Testing the correlations of five spins 1/2

Let Cᵢⱼ = 4⟨Sᵢ·Sⱼ⟩, with ħ = 1. Does any state have these values?
  (a) C₁₂ = −1.8, C₁₃ = −0.4, C₁₄ = −1, C₁₅ = −0.6, C₂₃ = −0.6, C₂₄ = −0.2, C₂₅ = −0.5, C₃₄ = −1.2, C₃₅ = −1.7, C₄₅ = 0
  (b) C₁₂ = 0, C₁₃ = −0.5, C₁₄ = −1.8, C₁₅ = −0.7, C₂₃ = 0.1, C₂₄ = −1.1, C₂₅ = −1.3, C₃₄ = −0.7, C₃₅ = −1.8, C₄₅ = −0.4
  (c) C₁₂ = 0, C₁₃ = −1.2, C₁₄ = −1, C₁₅ = 0.1, C₂₃ = −1, C₂₄ = −0.2, C₂₅ = −1.6, C₃₄ = 0.2, C₃₅ = −0.2, C₄₅ = −1.2

(a) Each lies in a pair's range, [−3, 1]. The total spin S of a group fixes Σ Sᵢ·Sⱼ over its pairs at [S(S+1) − Σ s(s+1)]/2, and two groups with largest spins a ≥ b have a scalar product of at least −b(a + 1). So sums of C have floors, which the tables test on each group of sites.

For three sites, the sum over all pairs is at least 4·(3/4 − 3·(3/4))/2, at S = 1/2. The sum from each site in turn to the rest, such as C₁₂ + C₁₃, is at least 4·(−1/2)·2.
sites | all pairs ≥ −3 | each site with the rest ≥ −4
1 2 3 | −2.8 | −2.2, −2.4, −1
1 2 4 | −3 | −2.8, −2, −1.2
1 2 5 | −2.9 | −2.4, −2.3, −1.1
1 3 4 | −2.6 | −1.4, −1.6, −2.2
1 3 5 | −2.7 | −1, −2.1, −2.3
1 4 5 | −1.6 | −1.6, −1, −0.6
2 3 4 | −2 | −0.8, −1.8, −1.4
2 3 5 | −2.8 | −1.1, −2.3, −2.2
2 4 5 | −0.7 | −0.7, −0.2, −0.5
3 4 5 | −2.9 | −2.9, −1.2, −1.7

For four sites, the sum over all pairs is at least 4·(0 − 4·(3/4))/2, at S = 0. The sum from each site in turn to the rest, such as C₁₂ + C₁₃ + C₁₄, is at least 4·(−1/2)·(5/2). The three ways of splitting them into two pairs give sums such as C₁₃ + C₁₄ + C₂₃ + C₂₄, of at least 4·(−1)·2.
sites | all pairs ≥ −6 | each site with the rest ≥ −5 | two against two ≥ −8
1 2 3 4 | −5.2 | −3.2, −2.6, −2.2, −2.4 | −2.2, −4.6, −3.6
1 2 3 5 | −5.6 | −2.8, −2.9, −2.7, −2.8 | −2.1, −4.7, −4.4
1 2 4 5 | −4.1 | −3.4, −2.5, −1.2, −1.1 | −2.3, −2.6, −3.3
1 3 4 5 | −4.9 | −2, −3.3, −2.2, −2.3 | −4.5, −2.2, −3.1
2 3 4 5 | −4.2 | −1.3, −3.5, −1.4, −2.2 | −3.6, −2.3, −2.5

For five sites, the sum over all pairs is at least 4·(3/4 − 5·(3/4))/2, at S = 1/2. The sum from each site in turn to the rest, such as C₁₂ + C₁₃ + C₁₄ + C₁₅, is at least 4·(−1/2)·3.
sites | all pairs ≥ −6 | each site with the rest ≥ −6
1 2 3 4 5 | −8 | −3.8, −3.1, −3.9, −2.4, −2.8

So no state has them: C₁₂ + C₁₃ + C₁₄ + C₁₅ + C₂₃ + C₂₄ + C₂₅ + C₃₄ + C₃₅ + C₄₅ = −1.8 − 0.4 − 1 − 0.6 − 0.6 − 0.2 − 0.5 − 1.2 − 1.7 = −8 is 33% beyond its floor.

(b) Each lies in a pair's range, [−3, 1].

sites | all pairs ≥ −3 | each site with the rest ≥ −4
1 2 3 | −0.4 | −0.5, 0.1, −0.4
1 2 4 | −2.9 | −1.8, −1.1, −2.9
1 2 5 | −2 | −0.7, −1.3, −2
1 3 4 | −3 | −2.3, −1.2, −2.5
1 3 5 | −3 | −1.2, −2.3, −2.5
1 4 5 | −2.9 | −2.5, −2.2, −1.1
2 3 4 | −1.7 | −1, −0.6, −1.8
2 3 5 | −3 | −1.2, −1.7, −3.1
2 4 5 | −2.8 | −2.4, −1.5, −1.7
3 4 5 | −2.9 | −2.5, −1.1, −2.2

sites | all pairs ≥ −6 | each site with the rest ≥ −5 | two against two ≥ −8
1 2 3 4 | −4 | −2.3, −1, −1.1, −3.6 | −3.3, −2.4, −2.3
1 2 3 5 | −4.2 | −1.2, −1.2, −2.2, −3.8 | −2.4, −2.4, −3.6
1 2 4 5 | −5.3 | −2.5, −2.4, −3.3, −2.4 | −4.9, −2.2, −3.5
1 3 4 5 | −5.9 | −3, −3, −2.9, −2.9 | −5, −2.3, −4.5
2 3 4 5 | −5.2 | −2.3, −2.4, −2.2, −3.5 | −4.9, −2.3, −3.2

sites | all pairs ≥ −6 | each site with the rest ≥ −6
1 2 3 4 5 | −8.2 | −3, −2.3, −2.9, −4, −4.2

So no state has them: C₁₂ + C₁₃ + C₁₄ + C₁₅ + C₂₃ + C₂₄ + C₂₅ + C₃₄ + C₃₅ + C₄₅ = −0.5 − 1.8 − 0.7 + 0.1 − 1.1 − 1.3 − 0.7 − 1.8 − 0.4 = −8.2 is 37% beyond its floor.

(c) Each lies in a pair's range, [−3, 1].

sites | all pairs ≥ −3 | each site with the rest ≥ −4
1 2 3 | −2.2 | −1.2, −1, −2.2
1 2 4 | −1.2 | −1, −0.2, −1.2
1 2 5 | −1.5 | 0.1, −1.6, −1.5
1 3 4 | −2 | −2.2, −1, −0.8
1 3 5 | −1.3 | −1.1, −1.4, −0.1
1 4 5 | −2.1 | −0.9, −2.2, −1.1
2 3 4 | −1 | −1.2, −0.8, 0
2 3 5 | −2.8 | −2.6, −1.2, −1.8
2 4 5 | −3 | −1.8, −1.4, −2.8
3 4 5 | −1.2 | 0, −1, −1.4

sites | all pairs ≥ −6 | each site with the rest ≥ −5 | two against two ≥ −8
1 2 3 4 | −3.2 | −2.2, −1.2, −2, −1 | −3.4, −1.8, −1.2
1 2 3 5 | −3.9 | −1.1, −2.6, −2.4, −1.7 | −3.7, −1.1, −3
1 2 4 5 | −3.9 | −0.9, −1.8, −2.4, −2.7 | −2.7, −1.3, −3.8
1 3 4 5 | −3.3 | −2.1, −1.2, −2, −1.3 | −0.9, −2.1, −3.6
2 3 4 5 | −4 | −2.8, −1, −1.2, −3 | −1.8, −3.6, −2.6

sites | all pairs ≥ −6 | each site with the rest ≥ −6
1 2 3 4 5 | −6.1 | −2.1, −2.8, −2.2, −2.2, −2.9

So no state has them: C₁₂ + C₁₃ + C₁₄ + C₁₅ + C₂₃ + C₂₄ + C₂₅ + C₃₄ + C₃₅ + C₄₅ = −1.2 − 1 + 0.1 − 1 − 0.2 − 1.6 + 0.2 − 0.2 − 1.2 = −6.1 is 1.7% beyond its floor.